The magnetization curve of the spin-1 Heisenberg zigzag ladder with unequal legs

Each cell n ∈ ℤ has spins aₙ and bₙ of length 1 (ħ = 1), and

H = H₀ − h Sᶻ_total, with H₀ = Σₙ [aₙ·bₙ + bₙ·aₙ₊₁ + 0.5 aₙ·aₙ₊₁ + 0.25 bₙ·bₙ₊₁].

Bound M, the ground state's Sᶻ per cell, for h ≥ 0.

Bounds on energies, M and h are rounded outwards (lower ones down, upper ones up). Widths come from the printed bounds.

Let e(h) be the ground-state energy per cell. At h = 0.8, the translates of

K = 0.3 a₁·b₁ + 0.7 a₂·b₂ + 0.7 b₁·a₂ + 0.3 b₂·a₃ + 0.25 a₁·a₂ + 0.25 a₂·a₃ + 0.25 b₁·b₂ − 0.1 aᶻ₁ − 0.6 aᶻ₂ − 0.1 aᶻ₃ − 0.4 bᶻ₁ − 0.4 bᶻ₂

add up to H. The lowest sectors of K begin at −2.381 for total Sᶻ = −1 (45 states), −2.452 for 0 (51), −2.455 for 1 (45) and −2.331 for 2 (30). So e(0.8) ≥ −2.455.

Below, L ≤ e comes in the same way from clusters of up to six spins, with the best added operator that cancels between translates. These are separate certificates, which are not printed, and L(0.8) = −2.361 improves on the bound from K. A matrix-product state with ⟨H₀⟩ ≤ ε and magnetization m (both rounded safely) gives e ≤ U = ε − hm, rounded up. Reversing all spins shows that M ≥ 0 for h > 0. A ground state at h is a trial state at h′, so (h′ − h)M ≤ U(h) − L(h′), and the best h′ on each side gives the last column. A cluster certificate proves M = 2 for h > 4.203.

h | ε | m | U | L | proved M
0 | −2.3454 | 0 | −2.3454 | −2.353 | within ±0.020
0.4 | −2.3454 | 0 | −2.3454 | −2.3536 | 0 to 0.039
0.8 | −2.3454 | 0 | −2.3454 | −2.361 | 0 to 0.37
1.2 | −1.962 | 0.4218 | −2.4681 | −2.492 | 0.26 to 0.59
1.6 | −1.7408 | 0.58 | −2.6688 | −2.704 | 0.44 to 0.74
2 | −1.5953 | 0.6666 | −2.9285 | −2.963 | 0.56 to 0.86
2.4 | −1.1829 | 0.8559 | −3.237 | −3.269 | 0.68 to 1.03
2.8 | −0.827 | 1 | −3.627 | −3.649 | 0.89 to 1.36
3.2 | 0.1781 | 1.3476 | −4.1342 | −4.171 | 1.21 to 1.46
3.6 | 0.7038 | 1.5 | −4.6962 | −4.716 | 1.31 to 1.56
4 | 1.0396 | 1.5841 | −5.2968 | −5.318 | 1.45 to 1.89
4.4 | 2.75 | 2 | −6.05 | −6.05 | 2

The trial energy −2.3454 exceeds L(0.8) by at most 0.0156, so M ≤ 0.0156/(0.8 − h) below 0.8. For 0 < h ≤ 0.6, this keeps M within 0 to 0.078. The trial state at h = 0 has, averaged over n, ⟨aₙ·bₙ⟩ = −1.316, ⟨bₙ·aₙ₊₁⟩ = −1.316, ⟨aₙ·aₙ₊₁⟩ = 0.373 and ⟨bₙ·bₙ₊₁⟩ = 0.398.

At h = 0.4, the rows 0 and 0.8 give (−2.353 + 2.3454)/0.4 ≤ M ≤ (−2.3454 + 2.361)/0.4. That interval depends on the cluster (a run of sites in the order a₁, b₁, a₂, …) as follows. The row a₁…a₃ beats the −2.455 of K on the same cluster, because K has only simple weights and no other added operator.

best of up to three clusters of each length, by the sum of both L | L(0) | L(0.8) | M(0.4) | width, as a part of saturation | time
a₁…b₂ | −2.404 | −2.446 | 0 to 0.26 | 13% | 0.2 s
a₁…a₃ | −2.383 | −2.388 | 0 to 0.11 | 5.5% | 0.5 s
first table (up to 6 spins) | −2.353 | −2.361 | 0 to 0.039 | 2.0% | 3 s

The rounded table can't prove an exactly flat plateau, but it limits how wide one can be. A state of magnetization M has ⟨H₀⟩ ≥ L + hM for every row of the first table. To be a ground state it must lie at or below every trial energy, which is possible only between the fields listed here for chosen values of M.

M | ⟨H₀⟩ ≥ | lowest h | highest h
0 | −2.353 | 0 | (−1.962 + 2.353)/0.4218 ≤ 0.93
1 | −0.849 | (−0.849 + 1.1829)/(1 − 0.8559) ≥ 2.31 | (0.1781 + 0.849)/(1.3476 − 1) ≤ 2.96